# Turning a rounded numerical certificate into a proof: 4 electrons in 4 orbitals of NaSi⁻ at 4.20 Å

NaSi⁻, with its nuclei 4.20 Å apart along z. We keep 4 electrons in 4 localized ROHF/cc-pVTZ orbitals of the triplet, and freeze the other 22. Filled in the mean field: 1 = σ(Na–Si). Half filled: 2 = px(Si), 3 = py(Si). Empty: 4 = pz(Na). Only the repulsion integrals that round to at least 20 millihartree in size are kept, and the mean field of the others is included in h.

H = Σ h_pq E_pq + ½ Σ (pq|rs) (E_pq E_rs − δ_qr E_ps), where E_pq = a†_p↑ a_q↑ + a†_p↓ a_q↓. It is defined by these rounded integrals, in millihartree, with h_pq = h_qp and (pq|rs) = (qp|rs) = (rs|pq). Any others are zero.
h11 = −491, h22 = −728, h33 = −728, h44 = −358, h14 = −62
(11|11) = 176, (11|22) = 148, (11|33) = 148, (11|44) = 167, (22|22) = 344, (22|33) = 306, (22|44) = 126, (33|33) = 344, (33|44) = 126, (44|44) = 171
(14|14) = 34
(22|14) = 31, (33|14) = 31

Proved bounds are rounded outwards, and the gaps between them come from the printed numbers. Means, estimates and other approximate numbers below are rounded one at a time, so a list of them can miss its exact total in the last digit, and one that shows as zero may just be small.

Let E be the lowest energy of 4 electrons with total spin 1. A numerical solver can find a sum of squares that nearly equals H − L, but its output is inexact, so it proves nothing as it stands. The aim is to repair it while giving up as little of L as possible. We keep very few digits here, so that the cost of each step shows.

## A trial state

H is small enough to diagonalize numerically, so we use the ground state and its energy to choose a short trial state, allowing up to nine configurations and 30 determinants in all. For an upper bound, mix these configurations, where |2↑↑0⟩ means a†_1↑ a†_1↓ a†_2↑ a†_3↑ acting on the vacuum, and so on:
φ1 = |2↑↑0⟩
φ2 = |0↑↑2⟩
The determinant |2↑↑0⟩ has the energy −2·491 − 728 − 728 + 176 + 2·148 + 2·148 + 306 = −1364. By the Slater–Condon rules, the lower triangle of ⟨φi|H + 1364|φj⟩ is
φ1: 0
φ2: 34, 173
Take ψ = 10 φ1 − 2 φ2. Then ⟨ψ|H + 1364|ψ⟩ = −668 and ⟨ψ|ψ⟩ = 104, so E ≤ −1364 − 668/104 ≤ −1370.4.

## The solver's answer

Let e_pqrs = E_pq E_rs − δ_qr E_ps, n_p = E_pp and T_pq = E_pq + E_qp, with numbers in place of subscripts, as in e1123, let N count the electrons, and let S² be the square of their total spin. P_pp = a_p↓ a_p↑ and P_pq = a_q↓ a_p↑ + a_p↓ a_q↑ remove singlet pairs. R_pq = (√2 a_q↑ a_p↑, a_q↓ a_p↑ + a_q↑ a_p↓, √2 a_q↓ a_p↓) removes a triplet pair. Products of vectors are summed over their components. We give the solver a small penalty, refined over three runs, that favours using fewer operators. The solver says that H − L ≈ Σ G_XY X†Y + Z, with L = −1370.4, where
Z = (N − 4)(−328 + 59 n1 + 134 n2 + 134 n3 + 37 n4 + 15 T14)
vanishes on the states in question. G should be positive semidefinite, which would make the first part a sum of squares. It has these blocks, shown by their lower triangles.

Block 1:
P11: 2
P44: 10, 52

Block 2:
R14: 26

Block 3:
P11†: 12
P44†: 2, 0

Block 4:
P22†: 24

Block 5:
P33†: 24

Block 6:
n1: 22
E14: −13, 58
n2: −22, 13, 26
n3: −22, 13, 19, 26
E41: −2, 11, 2, 2, 2
n4: 23, −13, −22, −22, −2, 23

## What is wrong with it

First, the identity isn't exact. To find the error ε = H − L − Z − Σ G X†Y, put everything in normal order, using
P_pr†P_qs = e_pqrs + e_psrq, halved for each P with two equal indices
R_pr†R_qs = e_pqrs − e_psrq
E_qp†E_rs = e_pqrs + δ_qr E_ps
The adjoints of P and R give the same two-electron terms, along with one-electron terms and constants from their commutators. An operator and its adjoint have the same mean in a real state, so we count them together. For example, here are a few coefficients in H, less those in Z and in each block that has them:
e1122: 148 − 193 + 44 = −1
e1144: 167 − 96 − 26 − 46 = −1
e2244: 126 − 171 + 44 = −1
e3344: 126 − 171 + 44 = −1
e4444: 85.5 − 37 − 26 − 23 = −0.5
Altogether,
ε = −1.6 + 2 E11 − 4 E14 − e1122 − e1133 − e1144 + 2 e1422 + 2 e1433 − e2244 − e3344 − 0.5 e4444

Second, an optimal G has eigenvalues at zero, and rounding pushes some of them below it. The blocks' lowest eigenvalues, rounded down and checked exactly, are 0.07, 26, −0.33, 24, 24 and −0.57.

## The crudest repair

The mean of each E is at most 2 in size, and that of each e at most 4. Adding up the sizes of the coefficients gives ε ≥ −1.6 − 2·6 − 4·9.5 = −51.6. A block whose lowest eigenvalue is −η is at least −η Σ X†X, and each X†X is at most its largest eigenvalue:
block 3: Σ X†X ≤ 1 + 1 = 2
block 6: Σ X†X ≤ 4 + 2 + 4 + 4 + 2 + 4 = 20
So E ≥ −1370.4 − 51.6 − 2·0.33 − 20·0.57 = −1434.06.

## Using the number of pairs

That allows every term of ε to be as bad as the limits of 2 and 4 permit, all at once, although its mean in ψ is only about −1.8. A better way is to treat ε like a Hamiltonian. For a fixed number of particles it is a constant plus a sum over pairs, with its one-particle part shared among each particle's partners. So it is at least that constant, plus the number of singlet pairs times the lowest singlet eigenvalue of that two-particle matrix, and the same for triplets. Here the electrons form 2 singlet and 4 triplet pairs, and the 4 holes 2 and 4. With the eigenvalues rounded down,
by electrons, ε ≥ −1.6 − 2·1.78 − 4·1.14 = −9.72
by holes, ε ≥ −18.6 + 2·1.49 + 4·1.56 = −9.38

The same method applies to the sum of the terms −η Σ X†X, whose mean in ψ is about −4.9. By electrons, it is at least −0.66 − 2·2.01 − 4·0.46 = −6.52. By holes, it is at least −9.12 − 2·0.71 + 4·0.95 = −6.74. So E ≥ −1370.4 − 9.38 − 6.52 = −1386.3.

## Letting the pair blocks absorb the errors

An error only matters in the directions where G is nearly zero. Elsewhere G can absorb it for nothing. The blocks of P and R are themselves a two-particle matrix for electrons, and those of their adjoints are one for holes. So add ε, and the terms −η Σ X†X of all the other blocks, to one of these before taking its lowest eigenvalues.
With blocks 1 and 2, by electrons, the sum is at least −2.26 − 2·2.37 − 4·1.6 = −13.4.
With blocks 3, 4 and 5, by holes, the sum is at least −27.72 + 2·1.71 + 4·2.51 = −14.26.
So E ≥ −1370.4 − 13.4 = −1383.8.
We try the remaining repairs only by electrons.

## Raising only the cheap diagonal entries

Adding η to every diagonal entry of a block costs η times the mean of Σ X†X. It may be cheaper to raise only the entries that its negative directions need, and among those to prefer an X†X with a small mean in ψ.
In block 3 the means are about 0.04 and 0.96. Adding 0.4 for P44† makes it positive.
In block 6 the means are about 3.85, 0.08, 1.00, 1.00, 1.92 and 0.15. Adding 0.2 for E41 and 3.2 for n4 makes it positive.
With these in place of the terms in η, the sum by electrons is at least −2 − 2·2.01 − 4·2.01 = −14.06. So E ≥ −1370.4 − 14.06 = −1384.46.

## Writing out the squares instead

Another way to make a block positive is to write it as explicit squares. Complete the square on its largest diagonal entry, round the coefficients, and repeat until only rounding errors are left. Squares are positive however they are rounded, and what is left of the block joins ε.
block 3: 12|P11† + 0.17 P44†|²
block 6: 58|E14 − 0.22 n1 + 0.22 n2 + 0.22 n3 + 0.19 E41 − 0.22 n4|² + 23.2|n2 − 0.83 n1 + 0.7 n3 − 0.02 E41 − 0.83 n4|² + 11.8|n3 − 0.48 n1 − 0.01 E41 − 0.48 n4|²
With no terms in η, the sum by electrons is then at least −1.9468 − 2·0.91 − 4·0.91 = −7.4068. So E ≥ −1370.4 − 7.4068 = −1377.8068.

## What each repair costs

| repair | loss from L, in millihartree |
| --- | --- |
| adding up the sizes | 63.7 |
| counting pairs | 15.9 |
| absorbing the errors | 13.4 |
| raising only the cheap entries | 14.1 |
| writing out the squares | 7.41 |

## Result

So, rounding outwards, −1377.9 ≤ E ≤ −1370.4 is proved for this Hamiltonian. The window is 7.5 millihartree wide. Diagonalizing in floating point gives E ≈ −1370.4, which isn't part of the proof.

# The same method for 4 electrons in 4 orbitals of NaSi⁻ at 6.10 Å

NaSi⁻, with its nuclei 6.10 Å apart along z. We keep 4 electrons in 4 localized ROHF/cc-pVTZ orbitals of the triplet, and freeze the other 22. Filled in the mean field: 1 = s(Na). Half filled: 2 = px(Si), 3 = py(Si). Empty: 4 = pz(Na). Only the repulsion integrals that round to at least 20 millihartree in size are kept, and the mean field of the others is included in h.

H = Σ h_pq E_pq + ½ Σ (pq|rs) (E_pq E_rs − δ_qr E_ps), where E_pq = a†_p↑ a_q↑ + a†_p↓ a_q↓. It is defined by these rounded integrals, in millihartree, with h_pq = h_qp and (pq|rs) = (qp|rs) = (rs|pq). Any others are zero.
h11 = −374, h22 = −680, h33 = −680, h44 = −294, h14 = −43
(11|11) = 166, (11|22) = 100, (11|33) = 100, (11|44) = 163, (22|22) = 353, (22|33) = 313, (22|44) = 91, (33|33) = 353, (33|44) = 91, (44|44) = 172
(14|14) = 37, (23|23) = 20
(22|14) = 22, (33|14) = 22

Let E be the lowest energy of 4 electrons with total spin 1.

## A trial state

H is small enough to diagonalize numerically, so we use the ground state and its energy to choose a short trial state, allowing up to nine configurations and 30 determinants in all. For an upper bound, mix these configurations, where |2↑↑0⟩ means a†_1↑ a†_1↓ a†_2↑ a†_3↑ acting on the vacuum, and so on:
φ1 = |2↑↑0⟩
φ2 = |0↑↑2⟩
The determinant |2↑↑0⟩ has the energy −2·374 − 680 − 680 + 166 + 2·100 + 2·100 + 313 − 20 = −1249. By the Slater–Condon rules, the lower triangle of ⟨φi|H + 1249|φj⟩ is
φ1: 0
φ2: 37, 130
Take ψ = 20 φ1 − 5 φ2. Then ⟨ψ|H + 1249|ψ⟩ = −4150 and ⟨ψ|ψ⟩ = 425, so E ≤ −1249 − 4150/425 ≤ −1258.7.

## The solver's answer

The solver says that H − L ≈ Σ G_XY X†Y + Z, with L = −1258.8, where
Z = (N − 4)(−260 + 28 n1 + 122 n2 + 122 n3 + 19 n4 + 13 T14)
vanishes on the states in question. G should be positive semidefinite, which would make the first part a sum of squares. It has these blocks, shown by their lower triangles.

Block 1:
P11: 6
P44: 21, 80
P14: 0, −3, 50

Block 2:
R14: 16

Block 3:
P11†: 55
P44†: 15, 4
P14†: −4, −1, 0

Block 4:
P22†: 60
P33†: 20, 60

Block 5:
P23†: 20

Block 6:
n1: 25
E14: −7, 2
n2: −25, 7, 25
n3: −25, 7, 25, 25
E41: −2, 1, 2, 2, 0
n4: 25, −7, −25, −25, −2, 25

## What is wrong with it

First, the identity isn't exact.
For example, here are a few coefficients in H, less those in Z and in each block that has them:
e1111: 83 − 28 − 3 − 27.5 − 25 = −0.5
e1414: 37 − 21 − 15 − 2 = −1
e1441: 37 − 50 + 16 − 2 = 1
e2222: 176.5 − 122 − 30 − 25 = −0.5
e3333: 176.5 − 122 − 30 − 25 = −0.5
Altogether,
ε = −0.2 + E22 + E33 − 0.5 e1111 − e1414 + e1441 − 0.5 e2222 − e2233 − 0.5 e3333

Second, an optimal G has eigenvalues at zero, and rounding pushes some of them below it. The blocks' lowest eigenvalues, rounded down and checked exactly, are 0.44, 16, −0.32, 40, 20 and −0.51.

## The crudest repair

Adding up the sizes of the coefficients gives ε ≥ −0.2 − 2·2 − 4·4.5 = −22.2. A block whose lowest eigenvalue is −η is at least −η Σ X†X, and each X†X is at most its largest eigenvalue:
block 3: Σ X†X ≤ 1 + 1 + 2 = 4
block 6: Σ X†X ≤ 4 + 2 + 4 + 4 + 2 + 4 = 20
So E ≥ −1258.8 − 22.2 − 4·0.32 − 20·0.51 = −1292.48.

## Using the number of pairs

That allows every term of ε to be as bad as the limits of 2 and 4 permit, all at once, although its mean in ψ is only about 0.3. A better way is to treat ε like a Hamiltonian. Here the electrons form 2 singlet and 4 triplet pairs, and the 4 holes 2 and 4. With the eigenvalues rounded down,
by electrons, ε ≥ −0.2 − 2·1.62 − 4·1 = −7.44
by holes, ε ≥ −5.2 − 2·0.52 = −6.24

The same method applies to the sum of the terms −η Σ X†X, whose mean in ψ is about −4.4. By electrons, it is at least −1.28 − 2·1.92 − 4·0.34 = −6.48. By holes, it is at least −8.16 − 2·0.98 + 4·0.85 = −6.72. So E ≥ −1258.8 − 6.24 − 6.48 = −1271.52.

## Letting the pair blocks absorb the errors

The blocks of P and R are themselves a two-particle matrix for electrons, and those of their adjoints are one for holes. So add ε, and the terms −η Σ X†X of all the other blocks, to one of these before taking its lowest eigenvalues.
With blocks 1 and 2, by electrons, the sum is at least −1.48 − 2·1.7 − 4·0.68 = −7.6.
With blocks 3, 4 and 5, by holes, the sum is at least −13.36 + 2·0.71 + 4·1.35 = −6.54.
So E ≥ −1258.8 − 6.54 = −1265.34.
We try the remaining repairs only by holes.

## Raising only the cheap diagonal entries

In block 6 the means are about 3.76, 0.12, 1.00, 1.00, 1.88 and 0.24. Adding 1.2 for E14 and 0.4 for E41 makes it positive.
With these in place of the terms in η, the sum by holes is at least −5.2 − 2·0.72 + 4·0.33 = −5.32. So E ≥ −1258.8 − 5.32 = −1264.12.

## Writing out the squares instead

block 6: 25|n1 + n4 − 0.28 E14 − n2 − n3 − 0.08 E41|²
With no terms in η, the sum by holes is then at least −5.2 + 2·0.5 + 4·0.08 = −3.88. So E ≥ −1258.8 − 3.88 = −1262.68.

## What each repair costs

| repair | loss from L, in millihartree |
| --- | --- |
| adding up the sizes | 33.7 |
| counting pairs | 12.7 |
| absorbing the errors | 6.54 |
| raising only the cheap entries | 5.32 |
| writing out the squares | 3.88 |

## Result

So, rounding outwards, −1262.7 ≤ E ≤ −1258.7 is proved for this Hamiltonian. The window is 4.0 millihartree wide. Diagonalizing in floating point gives E ≈ −1258.8, which isn't part of the proof.

# The same method for 4 electrons in 3 orbitals of nitrous oxide with its N1–N2 bond stretched to 1.55 Å

Nitrous oxide (N₂O, SMILES [N-]=[N+]=O, with its heavy atoms numbered from the left), with its N1–N2 bond stretched from 1.11 to 1.55 Å. Bond lengths in Å: N2–O 1.15. We keep 4 electrons in 3 localized RHF/6-31G orbitals, and freeze the other 18. Filled in the mean field: 1 = π(N2–O), 2 = π(N1–N2). Empty: 3 = π*(N1–N2–O).

H = Σ h_pq E_pq + ½ Σ (pq|rs) (E_pq E_rs − δ_qr E_ps), where E_pq = a†_p↑ a_q↑ + a†_p↓ a_q↓. It is defined by these rounded integrals, in units of 10 millihartree, with h_pq = h_qp and (pq|rs) = (qp|rs) = (rs|pq). Any others are zero.
h11 = −190, h22 = −154, h33 = −150, h12 = −14, h13 = −1, h23 = 13
(11|11) = 64, (11|22) = 29, (11|33) = 46, (22|22) = 50, (22|33) = 44, (33|33) = 51
(12|12) = 3, (13|13) = 13, (23|23) = 15
(11|12) = 1, (11|13) = 13, (11|23) = −11, (22|13) = −9, (22|23) = 6, (33|12) = 3, (33|13) = −4, (33|23) = −6
(12|13) = −3, (12|23) = −6, (13|23) = −1

Let E be the lowest energy of 4 electrons with total spin 0.

## A trial state

H is small enough to diagonalize numerically, so we use the ground state and its energy to choose a short trial state, allowing up to nine configurations and 30 determinants in all. For an upper bound, mix these configurations, where |↑↓2⟩ means a†_1↑ a†_2↓ a†_3↑ a†_3↓ acting on the vacuum, and so on:
φ1 = |220⟩
φ2 = |202⟩
φ3 = |022⟩
φ4 = |↑↓2⟩ − |↓↑2⟩
φ5 = |2↑↓⟩ − |2↓↑⟩
The determinant |220⟩ has the energy −2·190 − 2·154 + 64 + 50 + 4·29 − 2·3 = −464. By the Slater–Condon rules, the lower triangle of ⟨φi|H + 464|φj⟩ is
φ1: 0
φ2: 15, 57
φ3: 13, 3, 103
φ4: 2, −12, −14, 110
φ5: 0, −24, 6, −22, 74
Take ψ = 100 φ1 − 28 φ2 − 12 φ3 − 7 φ4 − 9 φ5. Then ⟨ψ|H + 464|ψ⟩ = −65708 and ⟨ψ|ψ⟩ = 11188, so E ≤ −464 − 65708/11188 ≤ −469.87.

## The solver's answer

S_pq = ½ a_p† σ a_q, with σ the Pauli matrices, is a spin vector. The solver says that H − L ≈ Σ G_XY X†Y + Z, with L = −469.88, where
Z = (N − 4)(−71.8 + 11.2 n1 + 12.8 n2 + 27.1 n3 + 5.5 T12 − 3.5 T13 − 6.3 T23) + 4.1 S²
vanishes on the states in question. G should be positive semidefinite, which would make the first part a sum of squares. It has these blocks, shown by their lower triangles.

Block 1:
P11†: 47.6
P22†: 3.1, 30.3
P33†: 7.7, 7.7, 3
P12†: −4.6, −5.4, −2.1, 7.1
P13†: 15.5, −5.4, 1, −3, 7.6
P23†: −3.8, 11.2, 2.2, −5.5, −1.9, 7.3

Block 2:
R12†: 0.1
R13†: −0.7, 8.5
R23†: −0.3, 3, 1.1

Block 3:
n1: 0
E12: 0, 0
E13: 0.6, −0.4, 20.9
E21: 0, 0, 0.9, 0
n2: 0, 0, 0, 0, 0.1
E23: 0.1, 0.2, 6, 0.1, 1.1, 13.1
E31: 0.1, −0.1, 1.9, 0.1, −0.1, −0.3, 0.2
E32: 0, 0.1, 0.2, 0, 0.3, 3.2, −0.2, 0.9
n3: 0, 0, −0.6, 0, −0.1, −1.1, 0, −0.3, 0.1

Block 4:
S11: 0
S12: −0.1, 0.3
S13: −0.4, 2, 12.6
S21: 0, 0, 0.2, 0
S22: 0, 0.2, 1, 0, 0.1
S23: −0.2, 1.1, 7, 0.1, 0.5, 3.9
S31: 0, −0.2, −1, 0, −0.1, −0.5, 0.1
S32: 0, −0.2, −1, 0, −0.1, −0.6, 0.1, 0.1
S33: 0, 0.2, 1.4, 0, 0.1, 0.8, −0.1, −0.1, 0.2

## What is wrong with it

First, the identity isn't exact. To find the error ε = H − L − Z − Σ G X†Y, put everything in normal order, using
P_pr†P_qs = e_pqrs + e_psrq, halved for each P with two equal indices
R_pr†R_qs = e_pqrs − e_psrq
E_qp†E_rs = e_pqrs + δ_qr E_ps
S_qp†S_rs = ¾ δ_qr E_ps − ¼ e_pqrs − ½ e_psrq
For example, here are a few coefficients in H, less those in Z and in each block that has them:
e1223: −12 + 11 + 0.6 − 0.4 + 0.85 = 0.05
e1322: −18 + 7 + 11 − 0.6 + 0.2 + 0.35 = −0.05
e1331: 13 + 4.1 − 7.6 + 8.5 − 21.1 + 3.175 = 0.075
e1332: −2 + 3.8 + 6 − 11.6 + 3.75 = −0.05
e3333: 25.5 − 24.025 − 1.5 − 0.1 + 0.15 = 0.025
Altogether,
ε = −0.42 + 0.15 E11 − 0.4 E12 + 0.05 E22 + 0.4 E23 + 0.1 E33 + 0.075 e1111 + 0.05 e1112 − 0.3 e1123 − 0.1 e1212 + 0.175 e1221 + 0.1 e1222 + 0.05 e1223 + 0.05 e1232 − 0.05 e1322 + 0.15 e1323 + 0.075 e1331 − 0.05 e1332 + 0.15 e1333 + 0.1 e2222 + 0.05 e2333 + 0.025 e3333

Second, an optimal G has eigenvalues at zero, and rounding pushes some of them below it. The blocks' lowest eigenvalues, rounded down and checked exactly, are −0.02, −0.011, −0.118 and −0.11.

## The crudest repair

Adding up the sizes of the coefficients gives ε ≥ −0.42 − 2·1.1 − 4·1.55 = −8.82. A block whose lowest eigenvalue is −η is at least −η Σ X†X, and each X†X is at most its largest eigenvalue:
block 1: Σ X†X ≤ 1 + 1 + 1 + 2 + 2 + 2 = 9
block 2: Σ X†X ≤ 6 + 6 + 6 = 18
block 3: Σ X†X ≤ 4 + 2 + 2 + 2 + 4 + 2 + 2 + 2 + 4 = 24
block 4: Σ X†X ≤ 0.75 + 1.5 + 1.5 + 1.5 + 0.75 + 1.5 + 1.5 + 1.5 + 0.75 = 11.25
So E ≥ −469.88 − 8.82 − 9·0.02 − 18·0.011 − 24·0.118 − 11.25·0.11 = −483.1475.

## Using the number of pairs

That allows every term of ε to be as bad as the limits of 2 and 4 permit, all at once, although its mean in ψ is only about 0.02. A better way is to treat ε like a Hamiltonian. Here the electrons form 3 singlet and 3 triplet pairs, and the 2 holes 1 and 0. With the eigenvalues rounded down,
by electrons, ε ≥ −0.42 − 3·0.159 − 3·0.156 = −1.365
by holes, ε ≥ 0.08 − 0.382 = −0.302

The same method applies to the sum of the terms −η Σ X†X, whose mean in ψ is about −1.77. By electrons, it is at least −0.378 − 3·0.428 − 3·0.048 = −1.806. By holes, it is at least −1.416 − 0.37 = −1.786. So E ≥ −469.88 − 0.302 − 1.786 = −471.968.

## Letting the pair blocks absorb the errors

The blocks of P and R are themselves a two-particle matrix for electrons, and those of their adjoints are one for holes. So add ε, and the terms −η Σ X†X of all the other blocks, to one of these before taking its lowest eigenvalues.
With blocks 1 and 2, by holes, the sum is at least −1.336 − 0.562 = −1.898.
So E ≥ −469.88 − 1.898 = −471.778.

## Raising only the cheap diagonal entries

In block 3 the means are about 3.92, 0.04, 0.03, 0.17, 3.65, 0.18, 1.80, 1.82 and 0.38. Adding 0.08 for n1, 0.3 for E12, 0.33 for E21, 0.05 for n2, 0.13 for E31, 0.01 for E32 and 0.16 for n3 makes it positive.
In block 4 the means are about 0.01, 0.02, 0.03, 0.12, 0.02, 0.11, 1.35, 1.34 and 0.01. Adding 0.23 for S11, 0.13 for S12, 0.05 for S21, 0.09 for S22, 0.26 for S23, 0.03 for S31, 0.02 for S32 and 0.04 for S33 makes it positive.
With these in place of the terms in η, the sum by holes is at least −1.08 − 0.667 = −1.747. So E ≥ −469.88 − 1.747 = −471.627.

## Writing out the squares instead

block 3: 20.9|E13 + 0.03 n1 − 0.02 E12 + 0.04 E21 + 0.29 E23 + 0.09 E31 + 0.01 E32 − 0.03 n3|² + 11.3|E23 − 0.01 n1 + 0.03 E12 − 0.01 E21 + 0.1 n2 − 0.07 E31 + 0.28 E32 − 0.08 n3|²
block 4: 12.6|S13 − 0.03 S11 + 0.16 S12 + 0.02 S21 + 0.08 S22 + 0.56 S23 − 0.08 S31 − 0.08 S32 + 0.11 S33|²
With no terms in η, the sum by holes is then at least 0.07548 − 0.193 = −0.11752. So E ≥ −469.88 − 0.11752 = −469.99752.

## What each repair costs

| repair | loss from L, in millihartree |
| --- | --- |
| adding up the sizes | 133 |
| counting pairs | 20.9 |
| absorbing the errors | 19.0 |
| raising only the cheap entries | 17.5 |
| writing out the squares | 1.18 |

## Result

So, rounding outwards, −470.00 ≤ E ≤ −469.87 is proved for this Hamiltonian. The window is 0.13 wide (about 1.3 millihartree). Diagonalizing in floating point gives E ≈ −469.88, which isn't part of the proof.

# The same method for 4 electrons in 3 orbitals of nitrous oxide with its N1–N2 bond stretched to 2.25 Å

Nitrous oxide (N₂O, SMILES [N-]=[N+]=O, with its heavy atoms numbered from the left), with its N1–N2 bond stretched from 1.11 to 2.25 Å. Bond lengths in Å: N2–O 1.15. We keep 4 electrons in 3 localized RHF/6-31G orbitals, and freeze the other 18. Filled in the mean field: 1 = π(N2–O), 2 = π(N1–N2). Empty: 3 = π*(N1–N2–O).

H = Σ h_pq E_pq + ½ Σ (pq|rs) (E_pq E_rs − δ_qr E_ps), where E_pq = a†_p↑ a_q↑ + a†_p↓ a_q↓. It is defined by these rounded integrals, in units of 10 millihartree, with h_pq = h_qp and (pq|rs) = (qp|rs) = (rs|pq). Any others are zero.
h11 = −185, h22 = −128, h33 = −143, h12 = −4, h13 = −2, h23 = 8
(11|11) = 63, (11|22) = 22, (11|33) = 51, (22|22) = 53, (22|33) = 32, (33|33) = 53
(12|12) = 2, (13|13) = 16, (23|23) = 11
(11|12) = −1, (11|13) = 10, (11|23) = −12, (22|12) = −1, (22|13) = −5, (22|23) = 12, (33|12) = 3, (33|13) = −3, (33|23) = −9
(12|13) = −5, (12|23) = −2, (13|23) = 1

Let E be the lowest energy of 4 electrons with total spin 0.

## A trial state

H is small enough to diagonalize numerically, so we use the ground state and its energy to choose a short trial state, allowing up to nine configurations and 30 determinants in all. For an upper bound, mix these configurations, where |2↑↓⟩ means a†_1↑ a†_1↓ a†_2↑ a†_3↓ acting on the vacuum, and so on:
φ1 = |220⟩
φ2 = |022⟩
φ3 = |202⟩
φ4 = |2↑↓⟩ − |2↓↑⟩
The determinant |220⟩ has the energy −2·185 − 2·128 + 63 + 53 + 4·22 − 2·2 = −426. By the Slater–Condon rules, the lower triangle of ⟨φi|H + 426|φj⟩ is
φ1: 0
φ2: 16, 96
φ3: 11, 2, 58
φ4: 2, 10, −40, 38
Take ψ = 50 φ1 − 6 φ2 − 17 φ3 − 14 φ4. Then ⟨ψ|H + 426|ψ⟩ = −20386 and ⟨ψ|ψ⟩ = 3217, so E ≤ −426 − 20386/3217 ≤ −432.33.

## The solver's answer

The solver says that H − L ≈ Σ G_XY X†Y + Z, with L = −432.35, where
Z = (N − 4)(−63.9 + 24.3 n1 − 4.2 n2 + 24.6 n3 + 2.3 T12 − 3.8 T13 − 7.8 T23) + 1.1 S²
vanishes on the states in question. G should be positive semidefinite, which would make the first part a sum of squares. It has these blocks, shown by their lower triangles.

Block 1:
P11†: 23.4
P22†: 2, 63.1
P33†: 8.5, 10.8, 5.5
P12†: −3.6, −3.3, −0.7, 2.2
P13†: 7.3, −1.9, 0.6, −3.2, 5.5
P23†: −8.1, 19.6, −1.1, −1.6, −0.5, 11.9

Block 2:
R12†: 0
R13†: 0.1, 7.4
R23†: 0, 1.3, 0.2

Block 3:
n1: 0
E12: 0, 0.1
E13: −0.1, −1.2, 24.4
E21: 0, −0.1, 2.2, 0.2
n2: 0, 0, 0.7, 0.1, 0
E23: 0, −0.1, 2.8, 0.3, 0.1, 0.3
E31: 0, −0.1, 2.2, 0.2, 0.1, 0.3, 0.2
E32: 0, 0, 0.9, 0.1, 0, 0.1, 0.1, 0
n3: 0, 0, −0.6, −0.1, 0, −0.1, −0.1, 0, 0

Block 4:
S11: 5
S12: −1, 0.2
S13: −9.9, 2, 19.8
S21: 0.6, −0.1, −1.2, 0.1
S22: −0.7, 0.1, 1.4, −0.1, 0.1
S23: 0, 0, 0.1, 0, 0, 0
S31: 1, −0.2, −2.1, 0.1, −0.1, 0, 0.2
S32: 0.4, −0.1, −0.8, 0, −0.1, 0, 0.1, 0
S33: 0.6, −0.1, −1.3, 0.1, −0.1, 0, 0.1, 0, 0.1

## What is wrong with it

First, the identity isn't exact.
For example, here are a few coefficients in H, less those in Z and in each block that has them:
e1133: 51 − 48.35 − 5.5 − 7.4 + 10.3 = 0.05
e1231: −10 + 6.4 + 0.2 + 2 + 1.45 = 0.05
e1233: 6 − 4.6 + 1 − 2.6 + 0.2 + 0.2 = 0.2
e1322: −10 + 7.6 + 3.2 − 1.6 + 0.55 = −0.25
e1332: 2 + 1 + 2.6 − 5.8 + 0.1 = −0.1
Altogether,
ε = −0.05 − 0.1 E11 − 0.1 E12 + 0.3 E13 − 0.05 E22 − 0.4 E23 − 0.05 E33 + 0.075 e1111 − 0.15 e1113 + 0.05 e1122 + 0.1 e1123 + 0.05 e1133 + 0.05 e1212 − 0.1 e1213 − 0.025 e1221 − 0.2 e1222 − 0.15 e1223 + 0.05 e1231 − 0.2 e1232 + 0.2 e1233 − 0.05 e1313 − 0.25 e1322 − 0.2 e1323 − 0.1 e1332 + 0.05 e2222 + 0.05 e2223 + 0.05 e3333

Second, an optimal G has eigenvalues at zero, and rounding pushes some of them below it. The blocks' lowest eigenvalues, rounded down and checked exactly, are −0.082, −0.037, −0.139 and −0.112.

## The crudest repair

Adding up the sizes of the coefficients gives ε ≥ −0.05 − 2·1 − 4·2.15 = −10.65. A block whose lowest eigenvalue is −η is at least −η Σ X†X, and each X†X is at most its largest eigenvalue:
block 1: Σ X†X ≤ 1 + 1 + 1 + 2 + 2 + 2 = 9
block 2: Σ X†X ≤ 6 + 6 + 6 = 18
block 3: Σ X†X ≤ 4 + 2 + 2 + 2 + 4 + 2 + 2 + 2 + 4 = 24
block 4: Σ X†X ≤ 0.75 + 1.5 + 1.5 + 1.5 + 0.75 + 1.5 + 1.5 + 1.5 + 0.75 = 11.25
So E ≥ −432.35 − 10.65 − 9·0.082 − 18·0.037 − 24·0.139 − 11.25·0.112 = −449.

## Using the number of pairs

That allows every term of ε to be as bad as the limits of 2 and 4 permit, all at once, although its mean in ψ is only about 0.20. A better way is to treat ε like a Hamiltonian. Here the electrons form 3 singlet and 3 triplet pairs, and the 2 holes 1 and 0. With the eigenvalues rounded down,
by electrons, ε ≥ −0.05 − 3·0.328 − 3·0.156 = −1.502
by holes, ε ≥ 0.35 − 0.752 = −0.402

The same method applies to the sum of the terms −η Σ X†X, whose mean in ψ is about −2.10. By electrons, it is at least −1.404 − 3·0.408 + 3·0.126 = −2.25. By holes, it is at least −1.668 − 0.5 = −2.168. So E ≥ −432.35 − 0.402 − 2.168 = −434.92.

## Letting the pair blocks absorb the errors

The blocks of P and R are themselves a two-particle matrix for electrons, and those of their adjoints are one for holes. So add ε, and the terms −η Σ X†X of all the other blocks, to one of these before taking its lowest eigenvalues.
With blocks 1 and 2, by holes, the sum is at least −1.318 − 0.874 = −2.192.
So E ≥ −432.35 − 2.192 = −434.542.

## Raising only the cheap diagonal entries

In block 3 the means are about 3.96, 0.02, 0.02, 0.30, 3.28, 0.42, 1.68, 1.80 and 0.53. Adding 0.01 for n1, 0.38 for E12, 0.22 for E21, 0.1 for n2, 0.13 for E23, 0.11 for E31, 0.13 for E32 and 0.2 for n3 makes it positive.
In block 4 the means are about 0.00, 0.02, 0.02, 0.23, 0.09, 0.13, 1.26, 1.17 and 0.09. Adding 0.1 for S11, 0.12 for S12, 0.25 for S13, 0.05 for S21, 0.22 for S22, 0.08 for S23, 0.08 for S31, 0.09 for S32 and 0.13 for S33 makes it positive.
With these in place of the terms in η, the sum by holes is at least −0.89 − 1.636 = −2.526. So E ≥ −432.35 − 2.526 = −434.876.

## Writing out the squares instead

block 3: 24.4|E13 − 0.05 E12 + 0.09 E21 + 0.03 n2 + 0.11 E23 + 0.09 E31 + 0.04 E32 − 0.02 n3|²
block 4: 19.8|S13 − 0.5 S11 + 0.1 S12 − 0.06 S21 + 0.07 S22 + 0.01 S23 − 0.11 S31 − 0.04 S32 − 0.07 S33|²
With no terms in η, the sum by holes is then at least 0.34024 − 1.001 = −0.66076. So E ≥ −432.35 − 0.66076 = −433.01076.

## What each repair costs

| repair | loss from L, in millihartree |
| --- | --- |
| adding up the sizes | 166 |
| counting pairs | 25.7 |
| absorbing the errors | 21.9 |
| raising only the cheap entries | 25.3 |
| writing out the squares | 6.61 |

## Result

So, rounding outwards, −433.02 ≤ E ≤ −432.33 is proved for this Hamiltonian. The window is 0.69 wide (about 6.9 millihartree). Diagonalizing in floating point gives E ≈ −432.35, which isn't part of the proof.